Weighted cluster bounds for the Hubbard model on the two-leg ladder at n = 7/8

Spin-½ electrons move on an infinite one-dimensional lattice with sites A and B in each cell. Each cell's bonds, with the far end's cell offset in brackets, are of two types:
  α (legs): A–A(1), B–B(1)
  β (rungs): A–B
Each site has three bonds.

  H = −Σ_bonds t T_ij + Σ_sites U d_i,

with T_ij = Σ_σ (c†_iσ c_jσ + h.c.), n_i = n_i↑ + n_i↓ and d_i = n_i↑ n_i↓. Here t = 1 and U = 4. There are n = 7/8 electrons per site, or 7/4 per cell, and e is the ground-state energy per site. How well do clusters of 2 to 8 sites, and stars, bound e from below?

Bounds are rounded outwards (lower ones down, upper ones up), and levels are rounded down unless marked “about”. Unless stated otherwise, gaps and percentages come from the printed numbers.

Single bonds. Sharing each site's terms equally among its bonds writes H − μ Σ n_i, with μ = −1.3, as a sum of two-site operators h.
  α, 2 per cell: h = −T_12 + (4/3)(d_1 + d_2) + (13/30)(n_1 + n_2). Its covalent and even ionic singlets form [[13/15, −2], [−2, 2.2]]. With N = 0 to 4 electrons the lowest levels are 0, −17/30, 23/15 − (2/3)√10 ≥ −0.5749, 49/30 and 4.4.
  β, 1 per cell: the same h as α.
A cell has ⟨Σ n_i⟩ = 1.75, so e ≥ [2 × (−0.5749) − 0.5749 − 1.3 × 1.75]/2 ≥ −1.9999.

Stars. Give each site its own terms, with μ = 1.2, and half of each of its bonds. Its neighbours then enter through a single orbital 2, with hopping ½√(Σt²).
  Σt² = 3 × 1², so h = −√0.75 T_12 + 4 d_1 − 1.2 n_1, with lowest levels 0, −0.6 − 0.1√111 ≥ −1.6536, −2.2545, 0.2 − 0.1√271 ≥ −1.4463 and 1.6 for N = 0 to 4.
So e ≥ [2 × (−2.2545) + 1.2 × 1.75]/2 = −1.2045.

Upper bounds come from trial states. Uncorrelated sites, filled at random so as to minimize just the on-site terms, have energy 0. A Hartree–Fock state in a quadrupled cell (local spins up to 0.34, a net spin of 0.06 per site, densities that differ by up to 0.38 on equivalent sites) gives e ≤ −0.7154. Matrix-product states of bond dimension 16, 40 and 100 give e ≤ −0.7955, −0.8367 and −0.8552. A gap is the distance from a lower bound to −0.8552, relative to the energy 0.8552 gained over the uncorrelated sites.

Anderson's clusters. Averaging a ground state over the lattice's symmetries keeps its energy and gives equivalent terms equal means. All sites are equivalent. So if a cluster operator h has the same total coefficient, for each type of term, as one cell of H − μ Σ n_i, then 2e − 1.75μ = ⟨h⟩, which is at least the lowest level λ of h over all sectors of particle number and Sᶻ. Each bound has its own best μ, and a cluster's means refer to a mixture of the lowest states of h with the right density. The table gives the lower bound on e when each total is shared equally, and when the shares are optimized. Sites are named by position, so B1 is site B of cell 1.
row | sites | shape | bonds | largest sector | equal weights | optimized | gap | seconds
(a) | A0 B0 A1 | path | 1α 1β | 9 | −1.6700 | −1.5925 | 86% | <0.1
(b) | A0 B0 A1 B1 | 4-ring | 2α 2β | 36 | −1.3048 | −1.3048 | 53% | <0.1
(c) | A0 A1 B1 A2 | star | 2α 1β | 36 | −1.2681 | −1.1867 | 39% | 0.1
(d) | A0 B0 A1 B1 A2 | 4-ring, one dangling site | 3α 2β | 100 | −1.1621 | −1.0826 | 27% | 0.3
(e) | A0 B0 A1 B1 A2 B2 | two 4-rings | 4α 3β | 400 | −1.0674 | −1.0273 | 20% | 0.4
(f) | A0 B0 A1 B1 A2 B2 A3 | two 4-rings, one dangling site | 5α 3β | 1225 | −1.0710 | −0.9892 | 16% | 2
(g) | A0 B0 A1 B1 A2 B2 A3 B3 | three 4-rings | 6α 4β | 4900 | −0.9984 | −0.9505 | 11% | 5
With equal weights (f) loses to some smaller cluster. Optimized, (f) with 7 sites beats every equal-weight row. At equal size, optimized (c) beats (b) despite having fewer bonds.

Number the sites as listed, from 1. Row (a) has bonds α 13, β 12. Its optimized weights, at μ = 0.64, round to
  h = −2 T_13 − T_12 + 4.88 d_1 + 0.57 d_2 + 2.55 d_3 − 0.8 n_1 − 0.29 n_2 − 0.19 n_3.
With 0, 1, 2, … electrons the lowest levels are about 0.00, −2.76, −4.306, −4.304, −3.85, −0.09, 5.44. The proved minimum gives e ≥ [−4.3061 + 0.64 × 1.75]/2 ≥ −1.5931. A separate certificate, not shown, has less rounded coefficients, and its own minimum over all particle numbers gives −1.5925.

Row (d) has bonds α 13 24 35, β 12 34. Its optimized weights, at μ = 0.93, round to
  h = −0.93 T_13 − 0.3 T_24 − 0.77 T_35 − 0.34 T_12 − 0.66 T_34 + 1.58 d_1 + 0.72 d_2 + 4.13 d_3 + 0.63 d_4 + 0.94 d_5 − 0.53 n_1 − 0.07 n_2 − 1.07 n_3 − 0.11 n_4 − 0.08 n_5.
The levels are about 0.00, −2.15, −3.47, −3.73, −3.793, −3.792, −3.30, −2.55, −1.61, 0.55, 4.28. The proved minimum gives e ≥ [−3.7934 + 0.93 × 1.75]/2 ≥ −1.0830. A separate certificate with less rounded coefficients gives −1.0826.

Row (e) has bonds α 13 24 35 46, β 12 34 56. Its optimized weights, at μ = 0.81, round to
  h = −2(T_13 + T_24 + T_35 + T_46)/4 − 0.44(T_12 + T_56)/2 − 0.56 T_34 + 3.43(d_1 + d_2 + d_5 + d_6)/4 + 4.57(d_3 + d_4)/2 − 0.63(n_1 + n_2 + n_5 + n_6)/4 − 0.99(n_3 + n_4)/2.
The levels are about 0.00, −1.50, −2.67, −3.04, −3.34, −3.472, −3.471, −2.87, −2.10, −1.15, −0.04, 2.12, 4.76. The proved minimum gives e ≥ [−3.4722 + 0.81 × 1.75]/2 ≥ −1.0274. A separate certificate with less rounded coefficients gives −1.0273.

Row (g) has bonds α 13 24 35 46 57 68, β 12 34 56 78. In its certificate, at μ = 1.05, h is the sum over rows of the coefficient times the average of the operators.
operators | equal share | mean at equal shares (uncertified) | optimized coefficient, rounded
T_ij on α bonds, total −2:
  T_13, T_24, T_57, T_68 | 2/3 | 0.99 | −1.09
  T_35, T_46 | 1/3 | 1.16 | −0.91
T_ij on β bonds, total −1:
  T_12, T_78 | 1/2 | 0.93 | −0.21
  T_34, T_56 | 1/2 | 0.40 | −0.79
d_i, total 8:
  d_1, d_2, d_7, d_8 | 1/2 | 0.08 | 1.81
  d_3, d_4, d_5, d_6 | 1/2 | 0.11 | 6.19
n_i, total −2.1:
  n_1, n_2, n_7, n_8 | 1/2 | 0.85 | −0.51
  n_3, n_4, n_5, n_6 | 1/2 | 0.90 | −1.59
The levels are about 0.00, −1.32, −2.43, −2.86, −3.28, −3.53, −3.740, −3.738, −3.738, −3.46, −3.18, −2.62, −2.09, −1.10, −0.07, 1.75, 3.80. The proved minimum gives e ≥ [−3.7396 + 1.05 × 1.75]/2 ≥ −0.9511. A separate certificate with less rounded coefficients gives −0.9505. Equal weights let ⟨T_12⟩ exceed ⟨T_34⟩ by 0.53, and the optimum brings both to about 0.57.

Reweighting (g) gains 0.0479, or 33% of its gap at equal weights. By the unrounded bounds of separate runs, reweighting only T_ij gives 41% of that gain, only d_i gives 11% and only n_i gives 3%. Reweighting all but T_ij gives 12%, all but d_i gives 43% and all but n_i gives 76%.

The gap 0.0953 of (g) splits among the terms of H by the difference of their uncertified means:
term | coefficient per site | mean in the bound | in the best trial state | part of the gap
T_ij on α bonds | −1 | 1.03189 | 0.88445 | 0.1474
T_ij on β bonds | −0.5 | 0.56565 | 0.62905 | −0.0317
d_i | 4 | 0.09107 | 0.08594 | −0.0205
These approximate parts add up to 0.0952.

Result: −0.9505 ≤ e ≤ −0.8552, a gap of 11%. The lower bound comes from the separate certificate for row (g). The best mean-field energy found, −0.7154, is too high by 0.1398 to 0.2351.